Contact forces on a line: energy bounds for AAAABB with masses 3 : 1

Particles on a continuous line, at zero total momentum, have H = Σpᵢ²/2mᵢ − Σgᵢⱼ δ(xᵢ − xⱼ), with ħ = 1, masses m_A = 3 and m_B = 1, and couplings g_AA = 3, g_AB = 4 and g_BB = 3. Like particles are bosons. Bound the bottom E of the spectrum of AAAABB, and test its stability.

Bounds given as decimals are rounded outwards (lower ones down, upper ones up), and decimal values of ε down. Percentages come from the printed numbers.

Pairs. If the kinetic energy is shared out as Σaᵢⱼpᵢⱼ², with pᵢⱼ conjugate to xᵢ − xⱼ, each attractive pair contributes at least −g²/4a. With μ the reduced mass, the naive a = 1/(10μ) drops the pairs' overall motion, and Hall and Post's a = (mᵢ + mⱼ)/(2μΣm) does not. Their optimized version also mixes spectators' momenta into each pᵢⱼ (particles are numbered alphabetically). Percentages are gaps to the best upper bound, relative to its size.
The attractive pairs AA, AB and BB get a = (1/15, 2/15, 1/5) and E ≥ 6 × (−135/4) + 8 × (−30) − 45/4 = −1815/4 (113%), or a = (1/7, 4/21, 1/7) and E ≥ 6 × (−63/4) + 8 × (−21) − 63/4 = −1113/4 (31%). With p₁₂ = (p₁ − p₂)/2, p₁₅ = (p₁ − p₅)/2 + (17/92)(p₂ + p₃ + p₄) + (9/46)p₆ and p₅₆ = (p₅ − p₆)/2, the shares can be a = (0.1247, 0.2109, 0.1834), rounded down, and E ≥ −272.3 (28%).

Orderings. Cut space into the orderings of the particles, and split each contact's g into shares y and y′ for the two orderings that meet there. In one ordering, give the particles numbers u that step up by y from left to right. Completing the squares |∂ᵢΨ + 2mᵢuᵢΨ|², with Σmu shifted to 0, absorbs those shares and leaves the energy ε = −2[Σmu² − (Σmu)²/Σm], so E ≥ min ε. One choice is y = g/2. Another is Barta's, 2mᵢuᵢ = −∂ᵢ ln ψ for ψ = exp(−Σκᵢⱼ|xᵢ − xⱼ|) with κ = μg, and then ε is ψ's local energy. Mirror images are counted together.
Here κ = 9/2 (AA), 3 (AB) and 3/2 (BB).
ordering | ε for y = g/2 | 2mu from ψ | its ε
AAAABB | −4353/28 | −39/2, −21/2, −3/2, 15/2, 21/2, 27/2 | −951/4
AAABAB | −6649/28 | −39/2, −21/2, −3/2, 9/2, 27/2, 27/2 | −855/4
AAABBA | −7593/28 | −39/2, −21/2, −3/2, 9/2, 15/2, 39/2 | −735/4
AABAAB | −7033/28 | −39/2, −21/2, −3/2, 9/2, 27/2, 27/2 | −831/4
AABABA | −9817/28 | −39/2, −21/2, −3/2, 9/2, 15/2, 39/2 | −711/4
AABBAA | −1239/4 | −39/2, −21/2, −3/2, 3/2, 21/2, 39/2 | −663/4
ABAAAB | −6121/28 | −39/2, −15/2, −9/2, 9/2, 27/2, 27/2 | −879/4
ABAABA | −1231/4 | −39/2, −15/2, −9/2, 9/2, 15/2, 39/2 | −759/4
BAAAAB | −559/4 | −27/2, −27/2, −9/2, 9/2, 27/2, 27/2 | −999/4
Halving is limited by AABABA, where u = (0, 3/2, 7/2, 11/2, 15/2, 19/2) and E ≥ −2[1747/4 − (121/2)²/14] = −9817/28 (65%). Barta's choice is limited by BAAAAB, and gives E ≥ −999/4 (17%).

Best shares. Maximizing min ε, with y + y′ ≥ g at each contact, is a convex problem, whose solution is rounded here. The last column compares its multipliers with the orderings' probabilities in the best one-term trial state, each rounded so that they add up to 1.
ordering | y | ε | probability
AAAABB | 1.5, 1.5, 1.5, 3.48, 1.5 | −213.8 | 0.182 / 0.164
AAABAB | 1.5, 1.5, 2.38, 0.52, 3.694 | −213.8 | 0.144 / 0.140
AAABBA | 1.5, 1.5, 2.435, 1.5, 0.306 | −213.8 | 0.078 / 0.091
AABAAB | 1.5, 1.287, 1.62, 1.5, 3.745 | −213.8 | 0.140 / 0.140
AABABA | 1.5, 1.331, 1.565, 2.628, 0.255 | −213.8 | 0.077 / 0.091
AABBAA | 1.5, 1.372, 1.5, 1.372, 1.5 | −213.8 | 0.033 / 0.039
ABAAAB | 0.204, 2.713, 1.5, 1.5, 3.765 | −213.8 | 0.160 / 0.160
ABAABA | 0.235, 2.669, 1.5, 2.669, 0.235 | −213.8 | 0.045 / 0.052
BAAAAB | 3.796, 1.5, 1.5, 1.5, 3.796 | −213.8 | 0.141 / 0.123
So E ≥ −213.8, and with six decimals in y, E ≥ −213.74 (0.30%, 0.1 s).

Upper bounds. The state exp(−Σ c × gap between neighbours) is continuous if each rate c depends only on the two groups that the gap separates, and an ordering then has weight Π1/c, as does its mirror image.
Barta's ψ has c = 39/2 (A|AAABB), 27/2 (B|AAAAB), 30 (AA|AABB), 27 (AB|AAAB), 24 (BB|AAAA), 63/2 (AAA|ABB) and 63/2 (AAB|AAB), and the weighted mean of its ε gives E ≤ −211.8. Rates (20, 13, 31, 27, 23, 32, 32) give −212.63, and a sum of six such terms gives −213.10 (3.5 s).

Result. The same method bounds the fragments, whose energies are the break-up thresholds. For the whole cluster, −213.74 ≤ E ≤ −213.10. The thresholds obey E(AAAAB) ≥ −130.97, E(AAABB) ≥ −117.57, E(AAAB) + E(AB) ≥ −70.79 and E(AAAA) + E(BB) ≥ −69.75, and the rest are no lower than the last, so AAAABB is stable by at least 82.